Bose–Bose mixture on the body-centred cubic lattice at filling 1/2 + 1/2

Each site of the infinite body-centred cubic lattice holds any number of bosons a and b, with n = n_a + n_b. A site has 8 neighbours.
H = −Σ_⟨ij⟩ K_ij + Σ u_i, with K_ij = a_i†a_j + ½b_i†b_j + h.c. and u = 15n_a(n_a − 1) + 15n_b(n_b − 1) + 45n_a n_b.
Bound e, the lowest energy per site at mean density ⟨n_a⟩ = 1/2 and ⟨n_b⟩ = 1/2.

Bounds and percentage ranges are rounded outwards (lower ends down, upper ends up). Gaps and other percentages come from the printed numbers.

Anderson's bound writes H as a sum of overlapping cluster Hamiltonians h, each at least its lowest level. A chemical potential handles the density: replacing u by v = u − 1.07n_a − 3.53n_b shifts e by −2.3. Each h conserves N = Σ n, so small N can be diagonalized (levels at or near the minimum are rounded down, to certified floors). For the tail of large N, h is bounded by a sum of one-site floors, since K_ij ≤ κ_i + κ_j with κ = n_a + ½n_b, and minimizing over the composition gives u ≥ 15n² − 15n. Of the coefficients of n_a and n_b, the lower is used for n.
A bond has h = −K₁₂ + (1/8)(v₁ + v₂). On |a, b⟩, |ab, 0⟩ (symmetrized) it is [−0.575, −3/2; −3/2, 5.05]. For N = 0…2 the lowest levels, with their (N_a, N_b), are 0, −1.1338 (1, 0), −1.134 (2, 0). For whole n the floor is 1.875n² − 3.00875n ≥ 3n − 4.5175 on each end, so h ≥ 3N − 9.035, which is at least −0.035 from N = 3 on. So e ≥ 2.3 + 4 × (−1.134) ≥ −2.236.

Trial states bound e from above. The best Gutzwiller product of one-site states that was found without phase separation has probabilities P(0), P(1), … ≈ 0.012, 0.976, 0.012, <0.001, … with |⟨a⟩| = 0.20 and |⟨b⟩| = 0.15. From its unrounded amplitudes, on-site energy 0.4044 and hopping −0.4155 give e ≤ −0.011. Products of clusters of 2 sites, holding 1/8 of the bonds, give −0.042. Those of 3 sites, holding 1/6 of the bonds, give −0.053. Separating the species, each at density 1, in a cluster product and a Mott state dressed with particle–hole pairs, gives 1/2 × (−0.900) + 1/2 × (−0.131), or e ≤ −0.515.

In the table, a cluster's bonds first have equal weights within a class, each with its share of its ends. Then each u, n_a, n_b and bond gets its own weight. The chemical potential is optimized for every entry. Sectors up to the listed N are certified one by one, on symmetric states, which hold the lowest level by Perron–Frobenius. Gaps from the reweighted bounds to −0.515 are relative to T = 2.13, the size of the retained hopping energy in the phase-separated state.
clusters | sites | N ≤ | states in the largest sector | e ≥ (equal) | e ≥ (reweighted) | gap | seconds
bonds | 2 | 18 | 50 | −2.233 | −2.233 | 81% | 0.8
pairs of adjacent bonds | 3 | 6 | 52 | −1.706 | −1.610 | 51% | 0.2
4-rings | 4, 4 | 8 | 177 | −1.432 | −1.432 | 43% | 0.8

For the 4-rings, leaving the weights of n, of u or of the bonds unoptimized gives −1.432, −1.432 or −1.432. With all weights free, also making equivalent sites agree on every P(n) up to n = 4 adds nothing visible. Thus −1.432 ≤ e ≤ −0.515, and the Gutzwiller bound is too high by 23% to 67% of T.

With the hopping scaled by s, using reweighted 4-rings:
s | e ≥ | Gutzwiller e ≤
1/4 | −0.085 | 0.000
1/2 | −0.345 | 0.000
3/4 | −0.794 | 0.000
5/4 | −2.233 | −0.302
3/2 | −3.164 | −0.875
2 | −5.305 | −2.523
As e is concave in s, the true hopping energy at s = 1 is at least (−5.305 + 0.515)/1 = −4.79 and at most (−0.515 + 0.085)/0.75 < −0.573.